The third electron miniband of a CdTe/CdMgTe superlattice with ten layers in 25.2 nm

At zero in-plane momentum, an electron's envelope u(z) has H = −(d/dz) p (d/dz) + V, with p = (38.1/m) meV nm² for a relative mass m. These model layers repeat without end:

layer | material | d (nm) | V (meV) | m
1 | Cd0.7Mg0.3Te | 2.5 | 360 | 0.12
2 | CdTe | 3 | 0 | 0.1
3 | Cd0.7Mg0.3Te | 2 | 360 | 0.12
4 | CdTe | 3 | 0 | 0.1
5 | Cd0.7Mg0.3Te | 2 | 360 | 0.12
6 | CdTe | 3 | 0 | 0.1
7 | Cd0.7Mg0.3Te | 1.5 | 360 | 0.12
8 | CdTe | 3.5 | 0 | 0.1
9 | Cd0.7Mg0.3Te | 1.2 | 360 | 0.12
10 | CdTe | 3.5 | 0 | 0.1

Enclose miniband 3 for all Bloch vectors, in meV.

All bounds are rounded outwards (lower ones down, upper ones up). Widths, gaps and percentages come from the printed bounds.

A free (Neumann) cut lets u jump, so it can only lower the levels. A hard (Dirichlet) one forces u = 0, and can only raise them. Neither leaves any dependence on the Bloch vector. Cutting all ten interfaces leaves boxes with levels V + p(jπ/d)², from j = 0 if free and j = 1 if hard. Here p ≈ 317.5, 381, 317.5, 381, 317.5, 381, 317.5, 381, 317.5, 381 and pπ²/d² ≈ 501, 418, 783, 418, 783, 418, 1393, 307, 2176, 307. Rounded outwards, the free levels start 0, 0, 0, 0 and the hard ones 307, 307, 418, 418.

Cutting through the middles of layers 1, 3, 5, 7 and 9 leaves five wells.

between layers | lowest free levels ≥ | lowest hard levels ≤
1 and 3 | 109.8 | 158.5, 624.0
3 and 5 | 105.7 | 165.1
5 and 7 | 99.5, 386.0 | 175.5
7 and 9 | 75.7, 329.6 | 158.2, 637.2
9 and 1 | 83.5, 333.5 | 143.6, 569.7

Sorted, these put miniband 3 in [99.5, 158.5] and miniband 4 above 105.7, which doesn't separate them.

Each level is certified by a count. A layer's solution with end values u and w gives ⟨H − E⟩ = a(u² + w²) − 2buw, where q = √(|E − V|/p), a = pq cot qd and b = pq/sin qd (hyperbolic if E < V). Adding these forms gives an exact Schur complement, a cyclic matrix in which neighbouring interfaces couple by −b (the last by +b if u is antiperiodic). So the levels below E number Σ ⌊qd/π⌋, over layers with E > V, plus that matrix's negative pivots (Wittrick–Williams).

By Floquet theory the bottom of miniband 3 is the third periodic level. At E = 117.7, with p and q unrounded in the later columns:

layer | E − V | q | qd | a | b
1 | −242.3 | 0.8736 | 2.184 | 284.486 | 63.261
2 | 117.7 | 0.5558 | 1.667 | −20.527 | 212.756
3 | −242.3 | 0.8736 | 1.747 | 294.737 | 99.698
4 | 117.7 | 0.5558 | 1.667 | −20.527 | 212.756
5 | −242.3 | 0.8736 | 1.747 | 294.737 | 99.698
6 | 117.7 | 0.5558 | 1.667 | −20.527 | 212.756
7 | −242.3 | 0.8736 | 1.310 | 320.884 | 161.358
8 | 117.7 | 0.5558 | 1.945 | −83.242 | 227.537
9 | −242.3 | 0.8736 | 1.048 | 355.072 | 221.689
10 | 117.7 | 0.5558 | 1.945 | −83.242 | 227.537

From the interface before layer 1, the diagonal is 201.244, 263.959, 274.210, 274.210, 274.210, 274.210, 300.357, 237.642, 271.830, 271.830 and the corner entry −227.537. These rounded entries have pivots 201, 244, 88.8, 162, −4.8, 2332, 281, 145, −85.3, 1.1, of the same signs as the exact ones, so the count is 0 + 2 = 2 and the bottom is above 117.7.

The top of miniband 3 is the third antiperiodic level. At E = 127.7:

layer | E − V | q | qd | a | b
1 | −232.3 | 0.8554 | 2.138 | 279.23 | 64.91
2 | 127.7 | 0.5789 | 1.737 | −36.96 | 223.65
3 | −232.3 | 0.8554 | 1.711 | 289.92 | 101.48
4 | 127.7 | 0.5789 | 1.737 | −36.96 | 223.65
5 | −232.3 | 0.8554 | 1.711 | 289.92 | 101.48
6 | 127.7 | 0.5789 | 1.737 | −36.96 | 223.65
7 | −232.3 | 0.8554 | 1.283 | 316.79 | 163.09
8 | 127.7 | 0.5789 | 2.026 | −108.05 | 245.62
9 | −232.3 | 0.8554 | 1.026 | 351.57 | 223.26
10 | 127.7 | 0.5789 | 2.026 | −108.05 | 245.62

From the interface before layer 1, the diagonal is 171.18, 242.27, 252.96, 252.96, 252.96, 252.96, 279.83, 208.74, 243.52, 243.52 and the corner entry 245.62. These rounded entries have pivots 171, 218, 23.2, −192, 514, 233, 65.1, −200, 545, −1.9, of the same signs as the exact ones, so the count is 0 + 3 = 3 and the top is below 127.7.

Bisecting on the same count gives the levels for each choice of cut:

cut at | bottom ≥ | top ≤ | excess over the last row's width | time
every interface | 0 | 418 | 4105% | –
every barrier | 99.5 | 158.5 | 494% | 0.6 s
middle of layer 1 only | 117.51 | 127.70 | 2.5% | 0.2 s on average
middle of layer 2 only | 117.6 | 131.1 | 36% | –
middle of layer 3 only | 116.2 | 136.6 | 105% | –
middle of layer 4 only | 113.8 | 132.5 | 88% | –
middle of layer 5 only | 113.5 | 127.7 | 43% | –
middle of layer 6 only | 114.7 | 132.0 | 74% | –
middle of layer 7 only | 117.6 | 137.2 | 97% | –
middle of layer 8 only | 116.0 | 130.9 | 50% | –
middle of layer 9 only | 114.4 | 132.0 | 77% | –
middle of layer 10 only | 113.5 | 136.1 | 127% | –
no cut | 117.71 | 127.65 | – | 0.2 s

With no cut, the bottom is also at most 117.72 and the top at least 127.64, so the width lies in [9.92, 9.94]. Miniband 2 ends in [113.43, 113.44], so the gap below lies in [4.27, 4.29]. Miniband 4 starts in [137.13, 137.14], so the gap above lies in [9.48, 9.50].